Lehmann's and Ritz's bounds from two functions for a hindered plane rotor

(a) A plane rotor has H = −d²/dθ² + V with V = −(1/5) cos θ + (1/5) cos 2θ, on 2π-periodic functions and in units of its rotational constant. E₀ < E₁ < … are its levels among states even in θ. Enclose E₀ and E₁ with 2 × 2 matrices.
(b) As in (a), with V = −(1/2) cos θ + (1/5) cos 2θ.

Bounds, including those on roots, are rounded outwards (lower ones down, upper ones up). Percentage gaps come from the rounded numbers as printed.

(a) With c = cos θ ∈ [−1, 1], V = 2c²/5 − c/5 − 1/5.

Without V, level n is n². Since
  V + 1/4 = 2c²/5 − c/5 + 1/20 = (2/5)(c − 1/4)² + 1/40 ≥ 0
min–max gives E₂ ≥ 4 − 1/4 = 15/4.

Put K = H − 15/4, and take χ₁ = 1 and χ₂ = c. Then Kχ₁ = 2c²/5 − c/5 − 79/20 and Kχ₂ = 2c³/5 − c²/5 − 59c/20. Averaging over the normalized measure, ⟨cⁿ⁺²⟩/⟨cⁿ⟩ = (n + 1)/(n + 2) and odd moments vanish, so ⟨c²⟩ = 1/2, ⟨c⁴⟩ = 3/8 and ⟨c⁶⟩ = 5/16. Then
  A₁₁ = (χ₁, Kχ₁) = ⟨2c²/5 − c/5 − 79/20⟩ = 1/5 − 79/20 = −15/4
  A₁₂ = (χ₁, Kχ₂) = ⟨2c³/5 − c²/5 − 59c/20⟩ = −1/10
  A₂₂ = (χ₂, Kχ₂) = ⟨2c⁴/5 − c³/5 − 59c²/20⟩ = 3/20 − 59/40 = −53/40
  B₁₁ = (Kχ₁, Kχ₁) = ⟨4c⁴/25 − 4c³/25 − 78c²/25 + 79c/50 + 6241/400⟩ = 3/50 − 39/25 + 6241/400 = 5641/400
  B₁₂ = (Kχ₁, Kχ₂) = ⟨4c⁵/25 − 4c⁴/25 − 68c³/25 + 69c²/50 + 4661c/400⟩ = −3/50 + 69/100 = 63/100
  B₂₂ = (Kχ₂, Kχ₂) = ⟨4c⁶/25 − 4c⁵/25 − 58c⁴/25 + 59c³/50 + 3481c²/400⟩ = 1/20 − 87/100 + 3481/800 = 113/32
and the overlaps are S = [[1, 0], [0, 1/2]]. A is negative definite, with determinant 3967/800.

Write E = 15/4 − s. Ritz's det(A + sS) = 0 is 400s² − 2560s + 3967 = 0, with roots of at least 3.7678 and 2.6321. Lehmann's det(B + sA) = 0 is 1586800s² − 10176640s + 15808817 = 0, with roots of at most 3.7723 and 2.6411. The latter is Ritz's method for 1/K on the vectors Kχ, and gives lower bounds on E₀ and E₁, since K has no third negative level.

So −0.0223 ≤ E₀ ≤ −0.0178 and 1.1089 ≤ E₁ ≤ 1.1179, gaps of 0.40% and 0.79% of the numerical spacing. The uncertified numerical values are −0.02199 and 1.11203.

(b) With c = cos θ ∈ [−1, 1], V = 2c²/5 − c/2 − 1/5.

Without V, level n is n². Since
  V + 3/8 = 2c²/5 − c/2 + 7/40 = (2/5)(c − 5/8)² + 3/160 ≥ 0
min–max gives E₂ ≥ 4 − 3/8 = 29/8.

Put K = H − 29/8, and take χ₁ = 1 and χ₂ = c. Then Kχ₁ = 2c²/5 − c/2 − 153/40 and Kχ₂ = 2c³/5 − c²/2 − 113c/40. Averaging over the normalized measure, ⟨cⁿ⁺²⟩/⟨cⁿ⟩ = (n + 1)/(n + 2) and odd moments vanish, so ⟨c²⟩ = 1/2, ⟨c⁴⟩ = 3/8 and ⟨c⁶⟩ = 5/16. Then
  A₁₁ = (χ₁, Kχ₁) = ⟨2c²/5 − c/2 − 153/40⟩ = 1/5 − 153/40 = −29/8
  A₁₂ = (χ₁, Kχ₂) = ⟨2c³/5 − c²/2 − 113c/40⟩ = −1/4
  A₂₂ = (χ₂, Kχ₂) = ⟨2c⁴/5 − c³/2 − 113c²/40⟩ = 3/20 − 113/80 = −101/80
  B₁₁ = (Kχ₁, Kχ₁) = ⟨4c⁴/25 − 2c³/5 − 281c²/100 + 153c/40 + 23409/1600⟩ = 3/50 − 281/200 + 23409/1600 = 21257/1600
  B₁₂ = (Kχ₁, Kχ₂) = ⟨4c⁵/25 − 2c⁴/5 − 241c³/100 + 133c²/40 + 17289c/1600⟩ = −3/20 + 133/80 = 121/80
  B₂₂ = (Kχ₂, Kχ₂) = ⟨4c⁶/25 − 2c⁵/5 − 201c⁴/100 + 113c³/40 + 12769c²/1600⟩ = 1/20 − 603/800 + 12769/3200 = 10517/3200
and the overlaps are S = [[1, 0], [0, 1/2]]. A is negative definite, with determinant 2889/640.

Write E = 29/8 − s. Ritz's det(A + sS) = 0 is 320s² − 1968s + 2889 = 0, with roots of at least 3.72883 and 2.42116. Lehmann's det(B + sA) = 0 is 23112000s² − 143004880s + 211847069 = 0, with roots of at most 3.73022 and 2.45727.

So −0.10522 ≤ E₀ ≤ −0.10383 and 1.16773 ≤ E₁ ≤ 1.20384, gaps of 0.11% and 2.8% of the numerical spacing. The uncertified numerical values are −0.104999 and 1.175503.